Bottom of the lowest band, from local energies, in a body-centred tetragonal lattice with space group I4₁/acd

A particle in the infinite continuum has H = −∇² + V, where

V = −0.4 C₁ + 0.6 C₂
C₁ = cos 2x − cos 2y
C₂ = sin 2x cos y sin z + sin x sin 2y cos z

The coordinates are the phases bᵢ·r of the conventional cell's reciprocal basis, so ∇² = ∂x² + ∂y² + 0.75∂z², with energies in units of ħ²b₁²/2m. Reciprocal vectors G = (h, j, l) have integer entries with h + j + l even, and |G|² = h² + j² + 0.75l². Bound the least energy E₀, which is measured from V's mean.

Bounds are rounded outwards (lower ones down, upper ones up). Percentages come from the printed numbers.

Term by term V ≥ −(0.4×2 + 0.6×2) = −2, and subdividing the cell proves V ≥ v = −0.803. To improve on E₀ ≥ −0.803, write H = (∇ + ∇S)†·(∇ + ∇S) + ε, with S real and periodic. Here ε = V + ∇²S − |∇S|² is the local energy of exp(−S). The first term is nonnegative and annihilates exp(−S), so min ε ≤ E₀ ≤ max ε (Barta).

Build S from C₁ and C₂. Each symmetrized wave C below has −∇²C = tC, so its coefficient in ∇Cᵢ·∇Cⱼ is that in CᵢCⱼ times (tᵢ + tⱼ − t)/2.

wave | t | size at most
C₁ | 4 | 2
C₂ | 5.75 | 2
C₃ = cos x sin y sin 2z | 5 | 1
C₄ = cos 2x cos 2z + cos 2y cos 2z | 7 | 2
C₅ = cos 2x cos 2y | 8 | 1
C₆ = cos 3x sin y sin 2z − cos x sin 3y sin 2z | 13 | 2
C₇ = sin 3x sin 2y cos z − sin 2x cos 3y sin z | 13.75 | 2
C₈ = cos 4x + cos 4y | 16 | 2
C₉ = sin 4x cos y sin z − sin x sin 4y cos z | 17.75 | 2
C₁₀ = cos 4x cos 2z − cos 4y cos 2z | 19 | 2
C₁₁ = cos 4x cos 2y − cos 2x cos 4y | 20 | 2
C₁₂ = cos 3x sin 3y sin 2z | 21 | 1
C₁₃ = cos 4x cos 2y cos 2z + cos 2x cos 4y cos 2z | 23 | 2

C₁² = 1 − 2 C₅ + (1/2) C₈, so |∇C₁|² = 4 − 2 C₈
C₁C₂ = −(1/2) C₂ + (1/2) C₇ + (1/2) C₉, so ∇C₁·∇C₂ = −C₂ − C₇ − 2 C₉
C₂² = 1/4 − (1/8) C₁ + (1/4) C₃ − (1/8) C₄ − (1/4) C₆ − (1/8) C₈ + (1/8) C₁₀ − (1/8) C₁₁ − (1/4) C₁₂ + (1/8) C₁₃, so |∇C₂|² = 23/16 − (15/32) C₁ + (13/16) C₃ − (9/32) C₄ + (3/16) C₆ + (9/32) C₈ − (15/32) C₁₀ + (17/32) C₁₁ + (19/16) C₁₂ − (23/32) C₁₃

For S = s₁C₁ + s₂C₂, ε has mean −4 s₁² − 1.4375 s₂², and its terms include C₁ times −0.4 − 4 s₁ + 0.46875 s₂² and C₂ times 0.6 − 5.75 s₂ + 2 s₁s₂.

The coefficients −0.1 and 12/115 would make ∇²S cancel V. Tuned for a term-by-term estimate, S = −0.099 C₁ + 0.1 C₂ gives
ε = −0.053579 + 0.0006875 C₁ + 0.0052 C₂ − 0.008125 C₃ + 0.0028125 C₄ − 0.001875 C₆ − 0.0198 C₇ + 0.0167895 C₈ − 0.0396 C₉ + 0.0046875 C₁₀ − 0.0053125 C₁₁ − 0.011875 C₁₂ + 0.0071875 C₁₃.
The waves add up to at most 0.22791 in size, so E₀ ≥ −0.2815.

Tuned for the true minimum, S = −0.093 C₁ + 0.094 C₂ gives
ε = −0.04729775 − 0.023858125 C₁ + 0.042016 C₂ − 0.00717925 C₃ + 0.002485125 C₄ − 0.00165675 C₆ − 0.017484 C₇ + 0.014812875 C₈ − 0.034968 C₉ + 0.004141875 C₁₀ − 0.004694125 C₁₁ − 0.01049275 C₁₂ + 0.006350875 C₁₃.
Subdivision proves −0.1117 ≤ ε ≤ 0.092 everywhere.

Since min ε is concave in S, it can be maximized numerically, and then proved by subdivision. The listed waves join S in order of their terms' sizes in the last ε above. The shortfall is measured from the upper end of −0.053323 ≤ E₀ ≤ −0.053322, which Ritz's method and a Schur complement give in 601 fully symmetric functions (the ground state is positive, so it has that symmetry).

waves in S | rounded coefficients of C₁, C₂ | E₀ ≥ | relative shortfall | time
C₁ and C₂ | −0.093, 0.094 | −0.1105 | 107% | 0.2 s
+ C₇, C₉ | −0.098, 0.099 | −0.0886 | 66% | 0.7 s
+ C₈, C₁₂, C₁₃ | −0.099, 0.10 | −0.0674 | 26% | 3.1 s
+ C₃, C₄, C₅, C₆, C₁₀, C₁₁ | −0.098, 0.10 | −0.0563 | 5.6% | 0.7 s
+ 13 more from the previous row's ε | −0.098, 0.10 | −0.05365 | 0.62% | 1.3 s

The dual of the first row minimizes the energy over densities subject only to the uncertainty relation ⟨−∇²⟩ ≥ 4 ⟨C₁⟩²/⟨4 − 2 C₈⟩ and those for other mixtures of C₁ and C₂. These means are uncertified:

mean of | relaxed density | ground state
C₁ | 0.37 | 0.19
C₂ | −0.095 | −0.045
−∇² | 0.094 | 0.051

Second-order perturbation theory gives −0.4²×1/4 − 0.6²×(1/4)/5.75 ≈ −0.05565, which is provably too low, by about 4.4% of |E₀|.